Anticommuting sets for the cluster model in a field on a graph of seven sites and ten bonds

Each site has a spin ½ with Pauli matrices X, Y, Z, and a string is a product of these. Enclose the lowest eigenvalue E₀ of
  (a) H = −X₁Z₂Z₃ − Z₁X₂Z₄Z₅ − Z₁X₃Z₅Z₆ − Z₂X₄Z₅Z₇ − 3Z₂Z₃Z₄X₅Z₆ − Z₃Z₅X₆Z₇ − Z₄Z₆X₇ − 2X₁ − X₂ − X₃ − X₄ − X₅ − X₆ − 2X₇
  (b) H = −3X₁Z₂Z₃ − 2Z₁X₂Z₄Z₅ − 2Z₁X₃Z₅Z₆ − 2Z₂X₄Z₅Z₇ − 2Z₂Z₃Z₄X₅Z₆ − 2Z₃Z₅X₆Z₇ − 3Z₄Z₆X₇ − 3X₁ − 3X₂ − 3X₃ − 3X₄ − 2X₅ − 3X₆ − 3X₇

Bounds are rounded outwards (lower ones down, upper ones up). Percentages come from the rounded numbers as printed.

(a) Giving each term its own lowest eigenvalue, E₀ ≥ −18. These terms anticommute:
  X₁Z₂Z₃ with X₂, X₃
  Z₁X₂Z₄Z₅ with X₁, X₄, X₅
  Z₁X₃Z₅Z₆ with X₁, X₅, X₆
  Z₂X₄Z₅Z₇ with X₂, X₅, X₇
  Z₂Z₃Z₄X₅Z₆ with X₂, X₃, X₄, X₆
  Z₃Z₅X₆Z₇ with X₃, X₅, X₇
  Z₄Z₆X₇ with X₄, X₆
A sum Σ aP of mutually anticommuting strings squares to Σ a², so it is at least −√(Σ a²). Splitting the terms into such groups,
  −2X₁ − Z₁X₂Z₄Z₅ ≥ −√(4 + 1) = −√5
  −X₂ − X₁Z₂Z₃ ≥ −√(1 + 1) = −√2
  −X₃ − Z₃Z₅X₆Z₇ ≥ −√(1 + 1) = −√2
  −X₄ − 3Z₂Z₃Z₄X₅Z₆ ≥ −√(1 + 9) = −√10
  −X₅ − Z₁X₃Z₅Z₆ ≥ −√(1 + 1) = −√2
  −X₆ − Z₄Z₆X₇ ≥ −√(1 + 1) = −√2
  −2X₇ − Z₂X₄Z₅Z₇ ≥ −√(4 + 1) = −√5
and E₀ ≥ −4√2 − 2√5 − √10 ≥ −13.2913.

Putting a = ⟨P⟩ gives Σ⟨P⟩² ≤ 1 on any such set. These inequalities can be added with weights, even where the sets overlap. The weighted sets
  4 × {X₁Z₂Z₃, X₃}
  5 × {Z₁X₂Z₄Z₅, X₁}
  5 × {Z₂Z₃Z₄X₅Z₆, X₂}
  1 × {Z₂Z₃Z₄X₅Z₆, X₃}
  1 × {Z₂Z₃Z₄X₅Z₆, X₄}
  5 × {Z₂Z₃Z₄X₅Z₆, X₆}
  3 × {Z₁X₃Z₅Z₆, X₁}
  2 × {Z₁X₃Z₅Z₆, X₅}
  4 × {Z₄Z₆X₇, X₄}
  2 × {Z₂X₄Z₅Z₇, X₅}
  3 × {Z₂X₄Z₅Z₇, X₇}
  5 × {Z₃Z₅X₆Z₇, X₇}
add up to 4⟨X₁Z₂Z₃⟩² + 5⟨Z₁X₂Z₄Z₅⟩² + 5⟨Z₁X₃Z₅Z₆⟩² + 5⟨Z₂X₄Z₅Z₇⟩² + 12⟨Z₂Z₃Z₄X₅Z₆⟩² + 5⟨Z₃Z₅X₆Z₇⟩² + 4⟨Z₄Z₆X₇⟩² + 8⟨X₁⟩² + 5⟨X₂⟩² + 5⟨X₃⟩² + 5⟨X₄⟩² + 4⟨X₅⟩² + 5⟨X₆⟩² + 8⟨X₇⟩² ≤ 40. By Cauchy–Schwarz, with each squared coupling divided by its coefficient in that sum,
  ⟨H⟩² ≤ 40·(1/4 + 1/5 + 1/5 + 1/5 + 9/12 + 1/5 + 1/4 + 4/8 + 1/5 + 1/5 + 1/5 + 1/4 + 1/5 + 4/8) = 164,
so E₀ ≥ −2√41 ≥ −12.8063.

For an upper bound, start from the state with X₁Z₂Z₃ = Z₁X₂Z₄Z₅ = Z₂Z₃Z₄X₅Z₆ = Z₁X₃Z₅Z₆ = Z₄Z₆X₇ = Z₂X₄Z₅Z₇ = Z₃Z₅X₆Z₇ = 1. With c = cos θ and s = sin θ, U = exp(iθG/2) has U†PU = cP + i·sPG if P anticommutes with G. Apply U in turn for
  G = Y₁X₃Z₅Z₆, c₁ = 21/29, s₁ = −20/29
  G = Z₂X₄Z₅Y₇, c₂ = 3/5, s₂ = −4/5
  G = X₁Y₂Z₃, c₃ = 12/13, s₃ = −5/13
  G = Z₄Y₆X₇, c₄ = 12/13, s₄ = −5/13
Only products of the fixed strings have nonzero means in the starting state, so ⟨X₁Z₂Z₃⟩ = c₃ = 12/13, ⟨Z₁X₂Z₄Z₅⟩ = c₁ = 21/29, ⟨Z₁X₃Z₅Z₆⟩ = c₁c₄ = 252/377, ⟨Z₂X₄Z₅Z₇⟩ = c₂c₃ = 36/65, ⟨Z₂Z₃Z₄X₅Z₆⟩ = c₃c₄ = 144/169, ⟨Z₃Z₅X₆Z₇⟩ = c₂ = 3/5, ⟨Z₄Z₆X₇⟩ = c₄ = 12/13, ⟨X₁⟩ = −s₁ = 20/29, ⟨X₂⟩ = −s₃ = 5/13, ⟨X₃⟩ = s₂s₃ = 4/13, ⟨X₄⟩ = s₁s₄ = 100/377, ⟨X₅⟩ = s₁s₂ = 16/29, ⟨X₆⟩ = −s₄ = 5/13, ⟨X₇⟩ = −s₂ = 4/5. This gives ⟨H⟩ = −12/13 − 21/29 − 252/377 − 36/65 − 3·(144/169) − 3/5 − 12/13 − 2·(20/29) − 5/13 − 4/13 − 100/377 − 16/29 − 5/13 − 2·(4/5) ≤ −11.8219.

Hence −12.8063 ≤ E₀ ≤ −11.8219, a gap of 8.3% of the trial energy's depth below the spectrum's mean (at 0). Numerically (uncertified) E₀ ≈ −12.1286, so the lower bound has 69% of the slack. In the numerical ground state the sets have Σ⟨P⟩² ≈ 0.96, 0.98, 0.86, 0.86, 0.86, 0.86, 0.98, 0.80, 0.96, 0.80, 0.98, 0.98. Equality in the bound would need, among other things, ⟨X₂⟩ ≈ 0.62, ⟨X₃⟩ ≈ 0.62 and ⟨X₄⟩ ≈ 0.62, where that state has 0.45, 0.45 and 0.45.

(b) Term by term, E₀ ≥ −36. Grouping the terms,
  −3X₁ − 2Z₁X₂Z₄Z₅ ≥ −√(9 + 4) = −√13
  −3X₂ − 3X₁Z₂Z₃ ≥ −√(9 + 9) = −3√2
  −3X₃ − 2Z₂Z₃Z₄X₅Z₆ ≥ −√(9 + 4) = −√13
  −3X₄ − 3Z₄Z₆X₇ ≥ −√(9 + 9) = −3√2
  −2X₅ − 2Z₃Z₅X₆Z₇ ≥ −√(4 + 4) = −2√2
  −3X₆ − 2Z₁X₃Z₅Z₆ ≥ −√(9 + 4) = −√13
  −3X₇ − 2Z₂X₄Z₅Z₇ ≥ −√(9 + 4) = −√13
and E₀ ≥ −8√2 − 4√13 ≥ −25.7360.

The weighted sets
  5 × {X₁Z₂Z₃, X₂}
  1 × {X₁Z₂Z₃, X₃}
  4 × {Z₁X₂Z₄Z₅, X₁}
  4 × {Z₂Z₃Z₄X₅Z₆, X₆}
  1 × {Z₁X₃Z₅Z₆, X₁}
  3 × {Z₁X₃Z₅Z₆, X₅}
  5 × {Z₄Z₆X₇, X₄}
  1 × {Z₄Z₆X₇, X₆}
  4 × {Z₂X₄Z₅Z₇, X₇}
  3 × {Z₃Z₅X₆Z₇, X₃}
  1 × {Z₃Z₅X₆Z₇, X₇}
add up to 6⟨X₁Z₂Z₃⟩² + 4⟨Z₁X₂Z₄Z₅⟩² + 4⟨Z₁X₃Z₅Z₆⟩² + 4⟨Z₂X₄Z₅Z₇⟩² + 4⟨Z₂Z₃Z₄X₅Z₆⟩² + 4⟨Z₃Z₅X₆Z₇⟩² + 6⟨Z₄Z₆X₇⟩² + 5⟨X₁⟩² + 5⟨X₂⟩² + 4⟨X₃⟩² + 5⟨X₄⟩² + 3⟨X₅⟩² + 5⟨X₆⟩² + 5⟨X₇⟩² ≤ 32. By Cauchy–Schwarz,
  ⟨H⟩² ≤ 32·(9/6 + 4/4 + 4/4 + 4/4 + 4/4 + 4/4 + 9/6 + 9/5 + 9/5 + 9/4 + 9/5 + 4/3 + 9/5 + 9/5) = 1976/3,
so E₀ ≥ −25.6646.

For an upper bound, start from the state with X₁ = X₂ = X₃ = X₄ = X₅ = X₆ = X₇ = 1. Apply U in turn for
  G = Z₄Y₆X₇, c₁ = 15/17, s₁ = 8/17
  G = X₁Z₂Y₃, c₂ = 4/5, s₂ = 3/5
  G = Z₂X₄Z₅Y₇, c₃ = 12/13, s₃ = 5/13
  G = Y₁X₂Z₄Z₅, c₄ = 12/13, s₄ = 5/13
Then ⟨X₁Z₂Z₃⟩ = s₂ = 3/5, ⟨Z₁X₂Z₄Z₅⟩ = s₄ = 5/13, ⟨Z₁X₃Z₅Z₆⟩ = s₁s₄ = 40/221, ⟨Z₂X₄Z₅Z₇⟩ = s₃ = 5/13, ⟨Z₂Z₃Z₄X₅Z₆⟩ = s₁s₂ = 24/85, ⟨Z₃Z₅X₆Z₇⟩ = s₂s₃ = 3/13, ⟨Z₄Z₆X₇⟩ = s₁ = 8/17, ⟨X₁⟩ = c₄ = 12/13, ⟨X₂⟩ = c₂c₃ = 48/65, ⟨X₃⟩ = c₂ = 4/5, ⟨X₄⟩ = c₁c₄ = 180/221, ⟨X₅⟩ = c₃c₄ = 144/169, ⟨X₆⟩ = c₁ = 15/17, ⟨X₇⟩ = c₃ = 12/13. This gives ⟨H⟩ = −3·(3/5) − 2·(5/13) − 2·(40/221) − 2·(5/13) − 2·(24/85) − 2·(3/13) − 3·(8/17) − 3·(12/13) − 3·(48/65) − 3·(4/5) − 3·(180/221) − 2·(144/169) − 3·(15/17) − 3·(12/13) ≤ −23.0869.

Hence −25.6646 ≤ E₀ ≤ −23.0869, a gap of 11% of the trial energy's depth below the spectrum's mean (at 0). Numerically E₀ ≈ −23.8504, so the lower bound has 70% of the slack. In the ground state the sets have Σ⟨P⟩² ≈ 0.94, 0.94, 0.95, 0.75, 0.95, 0.78, 0.94, 0.94, 0.95, 0.73, 0.95. Equality in the bound would need, among other things, ⟨X₃⟩ ≈ 0.94, ⟨Z₁X₂Z₄Z₅⟩ ≈ 0.62 and ⟨Z₁X₃Z₅Z₆⟩ ≈ 0.62, where that state has 0.73, 0.45 and 0.45.